Density-matrix bounds for AlO₂ as the Al–O1 bond stretches, (9e, 8o)

The model geometry is linear, with these bond lengths in Å: each Al–O 1.65. From there Al–O1 is set to r = 1.4, 1.65, 2, 2.4, 2.8, 3.3 and 4.1 Å, the pieces moving rigidly. At each point H is the Coulomb Hamiltonian of 9 electrons in the 8 natural orbitals of a ²B₁ CASSCF/def2-SVP solution, with 10 inner orbitals (8 a₁, 1 b₁, 1 b₂) kept full. This finite model is defined by its integrals in double precision, and its lower bounds say nothing about the continuum.

Orbitals at 1.65 Å (C2v labels; main atomic weights):
1 (b₂): O1 2pπ
2 (a₁): σ(Al–O1); O1 2p 76%
3 (b₂): π(Al–O2); O2 2p 85%, Al 3p 13%
4 (b₁): π(Al–O2); O2 2p 78%, Al 3p 20%
5 (b₁): O1 2pπ
6 (b₁): π*(Al–O2); Al 3p 64%, O2 2p 17%, non-valence 17%
7 (b₂): π*(Al–O); Al 3p 64%, O2 2p 14%, non-valence 19%
8 (a₁): σ*(Al–O1); Al 3s 35%, Al 3p 15%, non-valence 34%

E(r) is H's lowest doublet eigenvalue, in millihartree (mEh) from −391.363 hartree. The correlation energy will mean its depth below Φ, the high-spin determinant of these orbitals with most weight in that state. How do the lower bounds hold up along this path, and what do they prove about its shape?

Energy bounds are rounded outwards (lower ones down, upper ones up). The gaps and percentages that follow come from the printed numbers.

⟨H⟩ is linear in the one- and two-electron density matrices (the moments), so its minimum under conditions that every state obeys is a lower bound, here certified in interval arithmetic. The minimizing moments are called the optimum. With annihilators a, occupations n = a†a and their total N, ⟨B†B⟩ ≥ 0 for any linear combination B of monomials aa (D), a†a† (Q) or a†a (G). For aaa (T1) or a†aa (T2), the three-electron terms cancel in ⟨B†B + BB†⟩ ≥ 0. With S_z = S = 1/2, the sum rules are ⟨X(N↑ − 5)⟩ = ⟨X(N↓ − 4)⟩ = ⟨XS₊⟩ = 0 for X = 1 or a†a.

Full CI gives the trial state Ψ (²B₁), which is numerically exact, so the gaps below are the lower bounds' own slack.
r | natural occupations | weight of Φ | correlation energy | E ≤
1.4 Å | 2.00 1.97 1.97 1.97 1.00 0.03 0.03 0.03 | 0.95 | 110 | −81.941
1.65 Å | 2.00 1.98 1.96 1.94 1.00 0.05 0.05 0.02 | 0.94 | 92.1 | −91.868
2 Å | 2.00 1.96 1.96 1.95 1.00 0.05 0.05 0.05 | 0.93 | 99.4 | −77.657
2.4 Å | 2.00 1.95 1.95 1.83 1.00 0.17 0.05 0.05 | 0.86 | 127 | −29.730
2.8 Å | 2.00 1.95 1.95 1.55 1.00 0.45 0.05 0.05 | 0.69 | 174 | −2.899
3.3 Å | 2.00 1.95 1.95 1.27 1.00 0.73 0.05 0.05 | 0.51 | 233 | 7.171
4.1 Å | 2.00 1.95 1.95 1.09 1.00 0.91 0.05 0.05 | 0.40 | 294 | 9.646
At 3.3 Å and 4.1 Å, Φ is a poor reference. It may lie well above the Hartree–Fock determinant, which would make the relative gaps there look smaller.

Lower bounds, with each gap as a share of the correlation energy:
r | DQ | DQG | DQG+T1 | DQG+T1+T2
1.4 Å | −796 (649%) | −85.41 (3.2%) | −84.28 (2.1%) | −82.380 (0.40%)
1.65 Å | −1268 (1277%) | −100.92 (9.8%) | −96.88 (5.4%) | −92.628 (0.83%)
2 Å | −1641 (1573%) | −85.15 (7.5%) | −82.22 (4.6%) | −78.300 (0.65%)
2.4 Å | −1824 (1413%) | −38.43 (6.9%) | −33.98 (3.3%) | −30.453 (0.57%)
2.8 Å | −1897 (1089%) | −11.33 (4.8%) | −6.13 (1.9%) | −3.716 (0.47%)
3.3 Å | −1942 (837%) | −0.39 (3.2%) | 4.46 (1.2%) | 6.235 (0.40%)
4.1 Å | −1977 (676%) | 2.71 (2.4%) | 7.17 (0.84%) | 8.751 (0.30%)
mean seconds | 0.5 | 0.8 | 1.6 | 11

Next is the DQG optimum, uncertified. An eigenvalue is the least value of a condition's mean square over B with coefficients of norm 1 (– if above −10⁻⁵). At 1.65 Å, 2 Å, 2.4 Å, 2.8 Å, 3.3 Å and 4.1 Å another doublet is so close that the optimum may resemble a mixture of states.
r | DQG gap | largest difference from Ψ's occupations | T1 eigenvalue | T2 eigenvalue | gap closed by T1
1.4 Å | 3.469 | 0.0044 | −0.0027 | −0.0045 | 33%
1.65 Å | 9.052 | 0.14 | −0.015 | −0.015 | 45%
2 Å | 7.493 | 0.046 | −0.010 | −0.016 | 39%
2.4 Å | 8.70 | 0.038 | −0.016 | −0.039 | 51%
2.8 Å | 8.431 | 0.039 | −0.019 | −0.031 | 62%
3.3 Å | 7.561 | 0.033 | −0.020 | −0.033 | 64%
4.1 Å | 6.936 | 0.028 | −0.019 | −0.031 | 64%

At 1.65 Å, where the DQG gap is largest in mEh, Ψ has the leading weights |22221000⟩ 0.940, |22111110⟩ 0.018, |22201200⟩ 0.012 (digits are occupations of that point's natural orbitals, in order). The DQG optimum violates T1, for example on orbitals 1 [O1 2pπ], 3 [π(Al–O2)] and 7 [π*(Al–O)]. For B = a₇↓a₃↓a₁↓ (braces are anticommutators), {B†, B} = n₁↓n₃↓n₇↓ + (1−n₁↓)(1−n₃↓)(1−n₇↓) = 1 − n₁↓ − n₃↓ − n₇↓ + n₁↓n₃↓ + n₁↓n₇↓ + n₃↓n₇↓ has the rounded mean 0.000 in Ψ, but −0.015 in that optimum. Alone, this inequality gives E ≥ −100.80, closing 1.3% of the gap.

That optimum also violates T2, for example on orbitals 3, 4 [π(Al–O2)], 5 [O1 2pπ], 6 [π*(Al–O2)] and 7 [π*(Al–O)]. Take B₁ = a†₃↓a₅↓a₄↓ and B₂ = a†₇↓a₆↓a₅↓.
rounded mean of | Ψ | DQG
{B₁†, B₁} = (1−n₃↓)n₄↓n₅↓ + n₃↓(1−n₄↓)(1−n₅↓) = n₃↓ − n₃↓n₄↓ − n₃↓n₅↓ + n₄↓n₅↓ | 0.020 | 0.033
{B₂†, B₂} = n₅↓n₆↓(1−n₇↓) + (1−n₅↓)(1−n₆↓)n₇↓ | 0.017 | −0.003
{B₁†, B₂} = −[n₅↓ + (1−n₅↓)]a†₄↓a†₇↓a₆↓a₃↓ = −a†₄↓a†₇↓a₆↓a₃↓ | −0.016 | −0.017
The last column's −0.003 for B₂ is already impossible, and the cross term makes it worse. For B = B₁ + 2B₂, ⟨B†B + BB†⟩ = 0.033 − 4×0.003 − 4×0.017 = −0.047, against 0.024 in Ψ. Alone, this 2×2 block gives E ≥ −100.81, closing 1.2% of the gap.

At 4.1 Å, Ψ has the leading weights |22221000⟩ 0.399, |22201200⟩ 0.317, |22211100⟩ 0.231. The DQG optimum violates T1, for example on orbitals 2 [π(Al–O2)], 4 [σ(Al–O1)], 6 [σ*(Al–O1)] and 8 [π*(Al–O2)]. Take B₁ = a₈↑a₆↑a₂↓ and B₂ = a₈↑a₄↓a₂↑.
rounded mean of | Ψ | DQG
{B₁†, B₁} = n₂↓n₆↑n₈↑ + (1−n₂↓)(1−n₆↑)(1−n₈↑) = 1 − n₂↓ − n₆↑ − n₈↑ + n₂↓n₆↑ + n₂↓n₈↑ + n₆↑n₈↑ | 0.011 | 0.016
{B₂†, B₂} = n₂↑n₄↓n₈↑ + (1−n₂↑)(1−n₄↓)(1−n₈↑) | 0.001 | 0.002
{B₁†, B₂} = [n₈↑ + (1−n₈↑)]a†₂↓a†₆↑a₄↓a₂↑ = a†₂↓a†₆↑a₄↓a₂↑ | 0.000 | 0.016
In the last column the cross term's size exceeds the Cauchy–Schwarz limit √(0.016×0.002) = 0.006. For B = B₁ − B₂, ⟨B†B + BB†⟩ = 0.016 + 0.002 − 2×0.016 = −0.014, against 0.012 in Ψ. Alone, this 2×2 block gains next to nothing.

One point's lower bound and another's upper bound enclose E(4.1 Å) − E(1.65 Å), which the trial energies put at 101.514.
conditions | at least | at most | width over that
DQG | 2.71 − (−91.868) = 94.578 | 9.646 − (−100.92) = 110.566 | 16%
DQG+T1 | 7.17 − (−91.868) = 99.038 | 9.646 − (−96.88) = 106.526 | 7.4%
DQG+T1+T2 | 8.751 − (−91.868) = 100.619 | 9.646 − (−92.628) = 102.274 | 1.6%
DQG proves that 1.65 Å is the lowest of these points in this orbital space, whereas DQ cannot rule out 1.4 Å, 2 Å, 2.4 Å, 2.8 Å, 3.3 Å or 4.1 Å.